Young-diagram inequalities for the SU(3) J₁–J₂ chain

For each n ∈ ℤ, the site aₙ has three states (colours), P swaps two sites, and

H = Σₙ [2 P(aₙ, aₙ₊₁) + P(aₙ, aₙ₊₂)].

Bound the ground-state energy per site, e, in exact rationals.

Bounds and percentage ranges are rounded outwards (lower ends down, upper ends up), but values after ≈ are rounded to the nearest. The gap and percentages come from the printed bounds.

Averaged over n, let x = ⟨P(aₙ, aₙ₊₁)⟩ and y = ⟨P(aₙ, aₙ₊₂)⟩, so that e = 2x + y. A block here is two groups of sites, with one coupling inside each and one between them. The sum P(A) of all swaps in a group equals Σ(column − row) over the boxes of its Young diagram, which has at most three rows and is written by row lengths. The swaps across are P(A; B) = P(A ∪ B) − P(A) − P(B), and α⊗β → γ gives the diagrams of A, B and A ∪ B. A block's lowest level is a linear inequality on the means, and a linear program combines these.

Single bonds give x ≥ −1 and y ≥ −1, so e ≥ −2 − 1 = −3. Such blocks of three gain nothing in x and y alone.

Blocks of up to four sites:
- P(a₁, a₄; a₂, a₃) is least for [11]⊗[2] → [211], at −2 + 1 − 1 = −2, tied with [2]⊗[11] → [211] and [2]⊗[2] → [22], so x + y ≥ −1 (the last optimum had −2).
- 2P(a₁, a₃; a₂) − P(a₁, a₃) is least for [11]⊗[1] → [111], at 2(−3 + 1) − (−1) = −3, tied with [2]⊗[1] → [21], so 4x − y ≥ −3.
Then e = (6/5)(x + y) + (1/5)(4x − y) ≥ −6/5 − 3/5 = −9/5 = −1.8. An optimal point is x = −4/5, y = −1/5. Such blocks of five or six gain nothing in x and y alone.

All two-group blocks of up to six among seven consecutive sites, with 6 unknowns, stay at −9/5.

From above, take products of antisymmetrized blocks. A swap is −1 inside one, and between blocks its mean is the chance of equal colours. Periods of 1, 2, 3 and 4 sites were searched.
- Single sites, repeated every three sites: give colour 1 to a₁, colour 2 to a₂ and colour 3 to a₃. Then x = 0 and y = 0, so e ≤ 0.
- Pairs, repeated every three sites: antisymmetrize a₂a₃ in colours {1, 2}; give colour 3 to a₁. Then x = (2×0 − 1)/3 = −1/3 and y = (2×0 + 1/2)/3 = 1/6, so e ≤ −1/2 = −0.5.
- Up to three sites, repeated every three sites: antisymmetrize a₁a₂a₃ in a singlet. Then x = (−2×1 + 1/3)/3 = −5/9 and y = (−1 + 2×1/3)/3 = −1/9, so e ≤ −11/9 ≈ −1.2222.

Numerically, weighted clusters of 9 sites certify e ≥ −1.518 (5 s), and a matrix-product state of bond dimension 32 certifies e ≤ −1.409 (1 s). The gap between the rational bounds −9/5 and −11/9 is 0.578, about 24% of the best upper bound's depth below the infinite-temperature energy of 1. By the numerical bounds, the rational lower bound's own error is 48 to 68% of that gap.

The matrix-product state has x = −0.671 and y = −0.068 (uncertified). Its excess over −9/5, which includes its own error, is the sum of each inequality's slack times its multiplier:

inequality | slack | multiplier | product
x + y ≥ −1 | 0.261 | 6/5 | 0.313
4x − y ≥ −3 | 0.384 | 1/5 | 0.077

These products, from the rounded means, add up to 0.390.

With coupling J on the y bonds, e = 2x + Jy. The inequalities above give:

J | optimal x, y | e ≥
0 to 2 | −4/5, −1/5 | −8/5 − (1/5)J
2 to 8 | 0, −1 | −J